A moment hierarchy for spins 5/2 on a ring of 10 with second-neighbour bonds

All 10 sites have spin s = 5/2. H = Σ J Sᵢ·Sⱼ over 20 bonds:
J = 2 on 1–3, 1–9, 2–4, 2–10, 3–5, 4–6, 5–7, 6–8, 7–9, 8–10
J = −1 on 1–2, 1–10, 2–3, 3–4, 4–5, 5–6, 6–7, 7–8, 8–9, 9–10
It has 6.0×10⁷ states and 20 site symmetries. Enclose its ground-state energy E₀.

Bounds are rounded outwards (lower ones down, upper ones up), and μ is rounded up. Gaps and percentages come from the printed bounds.

Luttinger–Tisza. The matrix J has det(x − J) = (x − 2)(x − 6)(x² + x − 11)²(x² + 3x + 1)². Its lowest eigenvalue is about −3.8541 (2-fold), so J + μ ⪰ 0 for μ = 3.855. Then H + ½Σ μSᵢ² is a sum of squares, and E₀ ≥ −½Σ μ s(s+1) = −½(10×3.855×8.75) ≥ −168.66. With s² instead, unentangled states have ⟨H⟩ ≥ −120.47.

Or split H into solvable pieces and their symmetry images, and add up the minima. S(A) sums the spins on the sites A:
  S₁·S(3,9) ≥ −(5/2)×(5 + 1) = −15 [10 images]
  −S₁·S₂ ≥ −(5/2)×(5/2) = −6.25; likewise S₁·S₁₀, S₂·S₃, S₃·S₄, S₄·S₅, S₅·S₆, S₆·S₇, S₇·S₈, S₈·S₉ and S₉·S₁₀
Pairs in several pieces get their full J: 2×1 = 2 on 1–3 (and pairs equivalent by symmetry). So E₀ ≥ −10×15 − 10×6.25 = −212.5.

From above, couple spins of sizes a and b to c (a ⊗ b → c), step by step. In a coupled state Sᵢ acts as gᵢS(A) (projection theorem), with g = 1 at first. Joining A to B adds the energy K times the product S(A)·S(B), where K = Σ J gᵢgⱼ over the bonds between them:
  Align S(2,8) to 5: g = 1/2.
  Align S(3,7) to 5: g = 1/2.
  S₄ with S₆, 5/2 ⊗ 5/2 → 1: product (2 − 8.75 − 8.75)/2 = −7.75, K = 2, energy −15.5; g scales by 1/2 and 1/2.
  S₁ with S₉, 5/2 ⊗ 5/2 → 2: product (6 − 8.75 − 8.75)/2 = −5.75, K = 2, energy −11.5; g scales by 1/2 and 1/2.
  S(4,6) with S₁₀, 1 ⊗ 5/2 → 7/2: product (15.75 − 2 − 8.75)/2 = 2.5, K = 0, energy 0; g scales by (2 + 2.5)/15.75 = 2/7 and 5/7.
  S(2,8) with S(4,6,10), 5 ⊗ 7/2 → 3/2: product (3.75 − 30 − 15.75)/2 = −21, K = 2×2×(1/7)×(1/2) + 2×2×(1/2)×(5/7) = 12/7, energy −36; g scales by (30 − 21)/3.75 = 12/5 and −7/5.
  S(1,9) with S₅, 2 ⊗ 5/2 → 9/2: product (24.75 − 6 − 8.75)/2 = 5, K = 0, energy 0; g scales by (6 + 5)/24.75 = 4/9 and 5/9.
  S(2,4,6,8,10) with S(3,7), 3/2 ⊗ 5 → 13/2: product (48.75 − 3.75 − 30)/2 = 7.5, K = −2×1×(1/2)×(6/5) − 2×1×(−1/5)×(1/2) = −1, energy −7.5; g scales by (3.75 + 7.5)/48.75 = 3/13 and 10/13.
  S(1,5,9) with S(2,3,4,6,7,8,10), 9/2 ⊗ 13/2 → 2: product (6 − 24.75 − 48.75)/2 = −33.75, K = −2×1×(2/9)×(18/65) + 2×2×(2/9)×(5/13) − 2×1×(−3/13)×(2/9) + 2×2×(5/13)×(5/9) − 2×1×(−3/65)×(5/9) = 718/585, energy −1077/26.
So E₀ ≤ −15.5 − 11.5 − 36 − 7.5 − 1077/26 = −1455/13, with S = 2.

Matrix-product states of spin 0 keeping 10, 30, 100 and 300 multiplets (5 s) certify E₀ ≤ −131.63, −137.79, −138.59 and −138.60. From below, minimize ⟨H⟩ over moments that obey ⟨O†O⟩ ≥ 0 for O in a growing span of operators, and two commutator conditions that any ground state meets. Quadratics are Sᵢ·Sⱼ, Sᵢ×Sⱼ and the symmetric traceless tensors SᵢᵃSⱼᵇ (also with i = j). Gaps are relative to the best trial energy, −138.60:
  the identity and the 10 spins, which is Luttinger–Tisza with the best μ (5 moments, <0.1 s): E₀ ≥ −168.62, gap 22%
  + quadratics on the 20 bonds (51 moments, <0.1 s): E₀ ≥ −143.75, gap 3.7%
  + quadratics on 40 pairs within distance 2 (76 moments, 0.1 s): E₀ ≥ −141.46, gap 2.1%
  + quadratics on all 45 pairs (76 moments, 0.1 s): E₀ ≥ −140.20, gap 1.2%
  + ⟨[H, Sᵢ·Sⱼ×Sₖ]⟩ = 0 (76 moments, <0.1 s): E₀ ≥ −140.17, gap 1.1%
  + ⟨[O†, [H, O]]⟩ ≥ 0 (76 moments, 0.4 s): E₀ ≥ −139.86, gap 0.91%
  + Sᵢ(Sⱼ·Sₖ) and Sᵢ·Sⱼ×Sₖ on connected sites (517 moments, 1 s): E₀ ≥ −138.94, gap 0.25%
So −13.894 ≤ E₀/10 ≤ −13.860. Entanglement gains at least −120.47 + 138.6 = 18.13, and the enclosure's width, 0.34, is 1.9% of that.

The quadratics gain 28.42 in reaching −140.20. That bound falls to −143.46 (11% of the gain lost) without Sᵢ·Sⱼ, falls to −162.88 (80% of the gain lost) without Sᵢ×Sⱼ and barely changes without the tensors.

Uncertified mean ⟨Sᵢ·Sⱼ⟩ in the last relaxation (trial state in brackets):
  distance 1: 1.69 (1.70) on 10 pairs like 1–2, −6.10 (−6.08) on 10 pairs like 1–3
  distance 2: −4.60 (−4.65) on 10 pairs like 1–4, 1.92 (1.92) on 10 pairs like 1–5
  distance 3: 5.45 (5.49) on 5 pairs like 1–6
The pieces' gap of 53% arises as the trial state's unrounded correlations give S₁·S(3,9) ≈ −12.2 against −15 and −S₁·S₂ ≈ −1.7 against −6.25.

With ⟨H⟩ at most the trial energy, quadratics and commutators certify that in any ground state ⟨Sᵢ·Sⱼ⟩, averaged over the 10 pairs like 1–2, is in [1.46, 1.84], out of [−8.75, 6.25]. Likewise S(S+1) ≤ 4.7, so the total spin is at most 1.